The Neumann gap of a polyomino of 20 squares

· · · · A · · ·
· · · B C D E ·
· F G H I J K ·
L M N O P Q R S
· T · · · · · ·

With ∂ψ/∂n = 0 on the boundary of these 20 unit squares, the continuum −∇² has λ₁ = 0. Bound λ₂. Where does the comparison with a graph lose?

Bounds are rounded outwards (lower ones down, upper ones up). Widths come from the printed bounds.

Let m be the mean of ψ on a square. Over adjacent pairs, Σ(m − m′)² ≤ ∫|∇ψ|², and the variance within the squares is at most ∫|∇ψ|²/π². Adding the variances between and within them gives 1/λ₂ ≤ 1/a + 1/π², where a is the gap of the squares' graph Laplacian.

Dropping CI, DJ, EK, MN, NO, OP, PQ and QR leaves a tree. Join every pair of squares by its path. By Cauchy–Schwarz, 20/a is at most the largest total length of the paths through one link.

link | smaller side | sizes | each side's summed distances to it | total length
HI | IJKPQRS | 7, 13 | 13, 30 | 7×13 + 13×13 + 7×30 = 470
GH | FGLMNT | 6, 14 | 10, 34 | 6×14 + 14×10 + 6×34 = 428
IJ | JKQRS | 5, 15 | 7, 44 | 5×15 + 15×7 + 5×44 = 400
BH | ABCDE | 5, 15 | 8, 37 | 5×15 + 15×8 + 5×37 = 380
FG | FLMT | 4, 16 | 5, 49 | 4×16 + 16×5 + 4×49 = 340
BC | ACDE | 4, 16 | 4, 52 | 4×16 + 16×4 + 4×52 = 336
JK | KRS | 3, 17 | 3, 60 | 3×17 + 17×3 + 3×60 = 282
FM | LMT | 3, 17 | 2, 65 | 3×17 + 17×2 + 3×65 = 280
KR | RS | 2, 18 | 1, 77 | 2×18 + 18×1 + 2×77 = 208
CD | DE | 2, 18 | 1, 69 | 2×18 + 18×1 + 2×69 = 192
RS | S | 1, 19 | 0, 95 | 19 + 95 = 114
DE | E | 1, 19 | 0, 87 | 19 + 87 = 106
LM | L | 1, 19 | 0, 83 | 19 + 83 = 102
MT | T | 1, 19 | 0, 83 | 19 + 83 = 102
AC | A | 1, 19 | 0, 71 | 19 + 71 = 90
JQ | Q | 1, 19 | 0, 65 | 19 + 65 = 84
GN | N | 1, 19 | 0, 57 | 19 + 57 = 76
IP | P | 1, 19 | 0, 55 | 19 + 55 = 74
HO | O | 1, 19 | 0, 49 | 19 + 49 = 68

So a ≥ 2/47 and λ₂ ≥ 0.0423. The full Laplacian has the diagonal (1, 2, 4, 3, 2, 2, 3, 4, 4, 4, 3, 1, 4, 3, 3, 3, 3, 3, 1, 1). With 0.164 taken off it, the pivots are 0.836, 1.84, 2.10, 2.36, 1.41, 1.84, 2.29, 2.68, 2.57, 2.59, 1.36, 0.836, 1.93, 1.43, 1.05, 0.101, −31.4, 3.52, 0.552, 0.0051. Only Q's is negative, so a > 0.164 and λ₂ ≥ 0.161. From above, try a bilinear ψ with these corner values:

  ·   ·   ·   ·  −7  −6   ·   ·   ·
  ·   ·   ·  −1  −4  −8 −12 −13   ·
  ·  17  14   4  −2  −8 −12 −13   ·
 23  20  15   8  −1  −7 −12 −15 −17
 23  21  18   8   0  −7 −12 −16 −17
  ·  21  22   ·   ·   ·   ·   ·   ·

Summed from A to T, ∫|∇ψ|² = (40 + 204 + 160 + 96 + 6 + 124 + 480 + 384 + 222 + 124 + 34 + 40 + 124 + 456 + 436 + 256 + 150 + 76 + 16 + 46)/6 = 579, ∫ψ² = (1420 + 120 + 1168 + 3648 + 5628 + 9862 + 4020 + 372 + 840 + 3484 + 6100 + 17050 + 12382 + 5628 + 724 + 634 + 3324 + 6844 + 9514 + 15148)/36 = 5995/2 and ∫ψ = 1/4. Without its mean, ψ gives λ₂ ≤ 0.194. On triangles of diameter h, Crouzeix–Raviart elements with Liu's correction, and conforming linear ones, give these lower and upper bounds:

h | edges | lower | upper | width/upper | time
1 | 133 | 0.170 | 0.193 | 12% | 10 ms
1/2 | 506 | 0.1770 | 0.1854 | 4.5% | 30 ms
1/4 | 1972 | 0.1794 | 0.1827 | 1.8% | 60 ms
1/8 | 7784 | 0.1803 | 0.1817 | 0.77% | 0.4 s (also bounding λ₃ to λ₆)

Test each step on an accurate normalized trial state, of energy 0.1810 (uncertified). Its Σ(m − m′)² is 0.164, which is 91% of that energy. Its means carry 98.6% of the norm, and their Rayleigh quotient on the graph is 0.166, against a ≈ 0.165. The largest jumps in m are 0.15 at GH, 0.15 at NO, 0.13 at OP and 0.12 at MN.